Overlapping pair projectors on two fused pentagons

Each site has d states, and Pᵢⱼ projects two sites on the pair state (i,j) = Σₖ|kk⟩/√d. Enclose the lowest eigenvalue E₀ of
  (a) H = −4P₁₂ − 4P₁₅ − 4P₁₈ − 3P₂₃ − 3P₃₄ − 4P₄₅ − 4P₅₆ − 3P₆₇ − 3P₇₈, with d = 4
  (b) H = −2P₁₂ − 2P₁₅ − 2P₁₈ − 3P₂₃ − 2P₃₄ − 4P₄₅ − 4P₅₆ − 2P₆₇ − 3P₇₈, with d = 5
  (c) H = −3P₁₂ − 2P₁₅ − 3P₁₈ − 3P₂₃ − 3P₃₄ − 3P₄₅ − 3P₅₆ − 3P₆₇ − 3P₇₈, with d = 3

Bounds, including intermediate ones, are rounded outwards (lower ones down, upper ones up). Percentages come from the rounded numbers as printed.

(a) Giving each term its own lowest eigenvalue, E₀ ≥ −32. Two projectors that share a site obey PP′P = P/d², so their ranges overlap by 1/d. Divide each bond's coupling into weights w for its two ends. Around one site, Σ wP is then at most the top eigenvalue of the Gram matrix with diagonal w and other entries √(ww′)/d. That matrix is diagonal plus rank one, so a number λ, no less than any w, is at least that eigenvalue if Σ w/(dλ − (d − 1)w) ≤ 1. Split −H into the left sides of
  4P₁₂ + 2P₁₅ + 4P₁₈ ≤ 5.31, as 4/9.24 + 2/15.24 + 4/9.24 ≤ 0.9971
  3P₂₃ + 3P₃₄ ≤ 3.75, as 3/6 + 3/6 = 1
  2P₁₅ + 4P₄₅ + 4P₅₆ ≤ 5.31, as 2/15.24 + 4/9.24 + 4/9.24 ≤ 0.9971
  3P₆₇ + 3P₇₈ ≤ 3.75, as 3/6 + 3/6 = 1
So E₀ ≥ −18.12.

For an upper bound, take 4a + b + c with a = (1,2)(3,4)(5,6)(7,8), b = (1,2)(3,6)(4,5)(7,8), c = (1,8)(2,7)(3,4)(5,6). Two such products, drawn together, form loops, and overlap by d^(loops − pairs). Pᵢⱼ multiplies that by 1 if i and j are an odd number of steps apart on a loop, by 1/d if an even number, and by 1/d² if on different loops. So
  ⟨a|H|a⟩ = −(14 + 18/16) = −121/8
  ⟨a|b⟩ = 1/4, ⟨a|H|b⟩ = −(1/4)(18 + 14/16) = −151/32
  ⟨a|c⟩ = 1/4, ⟨a|H|c⟩ = −(1/4)(18 + 14/16) = −151/32
  ⟨b|H|b⟩ = −(11 + 21/16) = −197/16
  ⟨b|c⟩ = 1/16, ⟨b|H|c⟩ = −(1/16)(22 + 10/16) = −181/128
  ⟨c|H|c⟩ = −(11 + 21/16) = −197/16
and ⟨H⟩ = [16·(−121/8) + 8·(−151/32) + 8·(−151/32) − 197/16 + 2·(−181/128) − 197/16]/[16 + 8·(1/4) + 8·(1/4) + 1 + 2·(1/16) + 1] = −7359/472 ≤ −15.5911.

Hence −18.12 ≤ E₀ ≤ −15.5911, a gap of 19% of the trial energy's depth below the spectrum's mean (at −2).

(b) Term by term, E₀ ≥ −24. Split −H into the left sides of
  P₁₂ + (1/2)P₁₅ + P₁₈ ≤ 1.26, as 1/2.3 + 0.5/4.3 + 1/2.3 ≤ 0.9859
  P₁₂ + P₂₃ ≤ 1.2, as 1/2 + 1/2 = 1
  2P₂₃ + 2P₃₄ ≤ 2.4, as 2/4 + 2/4 = 1
  (3/2)P₁₅ + 4P₄₅ + 4P₅₆ ≤ 4.94, as 1.5/18.7 + 4/8.7 + 4/8.7 ≤ 0.9998
  2P₆₇ + 2P₇₈ ≤ 2.4, as 2/4 + 2/4 = 1
  P₁₈ + P₇₈ ≤ 1.2, as 1/2 + 1/2 = 1
So E₀ ≥ −67/5 = −13.4.

For an upper bound, take 3a + b + c with a = (1,2)(3,4)(5,6)(7,8), b = (1,2)(3,6)(4,5)(7,8), c = (1,4)(2,3)(5,6)(7,8). So
  ⟨a|H|a⟩ = −(11 + 13/25) = −288/25
  ⟨a|b⟩ = 1/5, ⟨a|H|b⟩ = −(1/5)(15 + 9/25) = −384/125
  ⟨a|c⟩ = 1/5, ⟨a|H|c⟩ = −(1/5)(14 + 10/25) = −72/25
  ⟨b|H|b⟩ = −(9 + 15/25) = −48/5
  ⟨b|c⟩ = 1/25, ⟨b|H|c⟩ = −(1/25)(18 + 2/5 + 4/25) = −464/625
  ⟨c|H|c⟩ = −(10 + 14/25) = −264/25
and ⟨H⟩ = [9·(−288/25) + 6·(−384/125) + 6·(−72/25) − 48/5 + 2·(−464/625) − 264/25]/[9 + 6·(1/5) + 6·(1/5) + 1 + 2·(1/25) + 1] ≤ −11.9463.

Hence −13.4 ≤ E₀ ≤ −11.9463, a gap of 13% of the trial energy's depth below the spectrum's mean (at −24/25).

(c) Term by term, E₀ ≥ −26. Split −H into the left sides of
  3P₁₂ + P₁₅ + 3P₁₈ ≤ 4.21, as 3/6.63 + 1/10.63 + 3/6.63 ≤ 0.9991
  3P₂₃ + 3P₃₄ ≤ 4, as 3/6 + 3/6 = 1
  P₁₅ + 3P₄₅ + 3P₅₆ ≤ 4.21, as 1/10.63 + 3/6.63 + 3/6.63 ≤ 0.9991
  3P₆₇ + 3P₇₈ ≤ 4, as 3/6 + 3/6 = 1
So E₀ ≥ −16.42.

For an upper bound, take 2a + 2b + c with a = (1,2)(3,4)(5,6)(7,8), b = (1,8)(2,3)(4,5)(6,7), c = (1,2)(3,4)(5,8)(6,7). So
  ⟨a|H|a⟩ = −(12 + 14/9) = −122/9
  ⟨a|b⟩ = 1/27, ⟨a|H|b⟩ = −(1/27)(24 + 2/3) = −74/81
  ⟨a|c⟩ = 1/3, ⟨a|H|c⟩ = −(1/3)(15 + 11/9) = −146/27
  ⟨b|H|b⟩ = −(12 + 14/9) = −122/9
  ⟨b|c⟩ = 1/9, ⟨b|H|c⟩ = −(1/9)(18 + 2/3 + 6/9) = −58/27
  ⟨c|H|c⟩ = −(9 + 17/9) = −98/9
and ⟨H⟩ = [4·(−122/9) + 8·(−74/81) + 4·(−146/27) + 4·(−122/9) + 4·(−58/27) − 98/9]/[4 + 8·(1/27) + 4·(1/3) + 4 + 4·(1/9) + 1] ≤ −14.1649.

Hence −16.42 ≤ E₀ ≤ −14.1649, a gap of 20% of the trial energy's depth below the spectrum's mean (at −26/9). Numerically (uncertified) E₀ ≈ −15.1006, so the lower bound has 59% of the slack.